A donor in a prolate valley

The masses along x, y and z are 1, 1 and 20. In effective atomic units H = ½p_x² + ½p_y² + 0.025p_z² − 1/r. Enclose E, the lowest level with L_z = m = 2 and odd parity under z → −z, in the 3D continuum.

Bounds are rounded outwards (lower ones down, upper ones up). Gaps and percentages come from the printed numbers.

Lowering every inverse mass to 0.05 leaves a Coulomb level with n = 4, so E ≥ −1/(2·0.05·4²) ≥ −0.62500. The kinetic energy contains 0.025(p_x² + p_y² + p_z²) and 0.475(p_x² + p_y²). Each can take part of the charge, as a Coulomb problem in 3 and 2 dimensions with n ≥ 4 and 5/2. Shares in the ratio 0.8 : 5.9375 give E ≥ −1/13.475 ≥ −0.07422. From above, the trial function r³ e^(−λr) with nℓ = 4f has ⟨H⟩ = (41/120)λ² − 0.25λ, and λ = 0.37 gives E ≤ −0.04572.

To prove E ≥ ε, show that H − ε has no negative eigenvalue. For a share t of the kinetic energy, write H − ε = [t(p² + λ²)/2 − 1/r] + W. The bracket is diagonal in the Sturmians, which are Coulomb functions with the common exponent λ and ⟨1/r⟩ = 1. Its entries are tλn − 1, with n = radial nodes + ℓ + 1, so only the first few are negative. W is a sum of squares ‖Xψ‖². Projecting each Xψ on a few Sturmians can only lower it, and leaves a finite matrix (Bazley–Fox).

Take t = 0.05, λ = 2.25 and ε = −0.12657, so that W = 0.475(p_x² + p_y²) + 0.0000075. Drop the last term, which is positive. Let c₁ to c₉ be ψ's coefficients on (nℓ) = 4f, 5f, 6f, 6h, 7f, 7h, 8f, 8h, 8k. The bracket is nonnegative on all others, and on these it gives
  −0.55c₁² − 0.4375c₂² − 0.325c₃² − 0.325c₄² − 0.2125c₅² − 0.2125c₆² − 0.1c₇² − 0.1c₈² − 0.1c₉².
Projected on n ≤ 7, the term in p_x² + p_y² adds
  2.843(c₁ + 0.3453c₂ − (3/128)c₃ + (21√5/128)c₄ − 0.04992c₅ + 0.1236c₆ − 0.02365c₇ + 0.04500c₈)²
  + 3.131(c₂ + (22√2/75)c₃ − 0.01687c₄ − 0.1446c₅ + 0.3578c₆ − 0.06851c₇ + 0.1303c₈)²
  + 3.135(c₃ − (√5/55)c₄ + (√30/20)c₅ − (√15/220)c₆ − (√330/110)c₇ + 0.3142c₈)²
  + 3.081(c₄ + (7√3/111)c₆ − 0.07038c₈ + 0.5095c₉)²
  + 1.959(c₅ − (√2/22)c₆ + (2√11/11)c₇ − (√13/22)c₈)²
  + 1.323(c₆ + (√26/13)c₈ − 0.1296c₉)²
  + 1.069(c₇)²
  + 1.069(c₈)²
  + 1.069(c₉)².
The sum has the diagonal 2.29, 3.03, 3.35, 3.14, 2.05, 1.60, 1.78, 1.61, 1.79. Eliminating c₉ down to c₁ gives the pivots 1.79, 1.59, 1.69, 1.33, 1.34, 1.60, 1.78, 1.35, 1.23. With no negative pivots, E ≥ −0.12657.

Now every square is projected on n ≤ N + 1 and ℓ ≤ max ℓ + 1. The upper bound is Rayleigh–Ritz's on n ≤ N, with its own λ, and both are checked in interval arithmetic.
N | max ℓ | functions | λ | t | lower | upper | gap/binding | seconds, given λ
4 | 3 | 1 | 2.9 | 0.05 | −0.22 | −0.045 | 2.9 | 0.02
5 | 4 | 2 | 2.6 | 0.049 | −0.17 | −0.045 | 2.1 | 0.02
6 | 5 | 4 | 2.3 | 0.049 | −0.130 | −0.0536 | 1.3 | 0.02
8 | 7 | 9 | 2 | 0.046 | −0.093 | −0.0570 | 0.60 | 0.02
10 | 9 | 16 | 2 | 0.039 | −0.079 | −0.0584 | 0.34 | 0.03
13 | 12 | 30 | 1.5 | 0.049 | −0.0624 | −0.05926 | 0.053 | 0.04
17 | 13 | 54 | 1.5 | 0.049 | −0.06014 | −0.05956 | 0.0097 | 0.04
23 | 15 | 98 | 1.5 | 0.049 | −0.059795 | −0.059668 | 0.0021 | 0.05
31 | 18 | 168 | 1.2 | 0.049 | −0.059745 | −0.059706 | 6.5e-4 | 0.08
43 | 22 | 310 | 1.5 | 0.049 | −0.0597289 | −0.0597248 | 6.9e-5 | 0.1
59 | 27 | 572 | 1.5 | 0.049 | −0.05972718 | −0.05972703 | 2.5e-6 | 0.5
λ and t are only roughly tuned in each row, so a row can do worse than an earlier bound. The binding energy obeys 0.05972703 ≤ −E ≤ 0.05972718, and relative gaps use its lower end. The earlier lower bounds fall short of the best upper one by 946% (heaviest mass), 24% (split charge) and 112% (the worked projection).

At N = 43 and ε = −0.0597289, W = 0.4755(p_x² + p_y²) + 0.0005p_z² + 0.0046039. Without the term in p_x² + p_y², the bound is −0.64; without p_z², the bound is −0.05988.

Keeping only the lowest angular momenta, at N = 43 and the same λ, with t searched afresh:
max ℓ | its weight in ψ at N = 59 (uncertified) | lower | upper
3 | 0.5120 | none found | −0.0457
5 | 0.2997 | none found | −0.0536
7 | 0.1232 | none found | −0.0570
9 | 0.0439 | −0.0627 | −0.0586
11 | 0.0145 | −0.06049 | −0.05928

The best Ritz function's moments (uncertified), with the first trial's in brackets, are ⟨1/r⟩ ≈ 0.119 (0.0925), ⟨x² + y²⟩ ≈ 97.1 (110), ⟨z²⟩ ≈ 8.00 (54.8), ⟨p_x² + p_y²⟩ ≈ 0.105 (0.0913) and ⟨p_z²⟩ ≈ 0.293 (0.0456).

Other levels, bounded the same way:
sector | level | lower | upper | level − E ≥ | ≤
m = 0, even in z | 1 | −1.051166 | −1.051143 | −0.991439 | −0.991415
m = 0, odd in z | 1 | −0.512649 | −0.512641 | −0.452922 | −0.452913
m = 1, even in z | 1 | −0.184272 | −0.184270 | −0.124545 | −0.124542

The sector's lowest level of H + gp_z² is concave in g, and its slope is the mean ⟨p_z²⟩. So the chords between lower bounds at ±g and E ≤ −0.05972703 enclose that mean.
g | lower at g | lower at −g | mean ≥ | ≤
0.007 | −0.05785983 | −0.06203487 | 0.266 | 0.330
0.0008 | −0.05949527 | −0.05996468 | 0.2897 | 0.2971
0.00008 | −0.05970374 | −0.05975068 | 0.2911 | 0.2957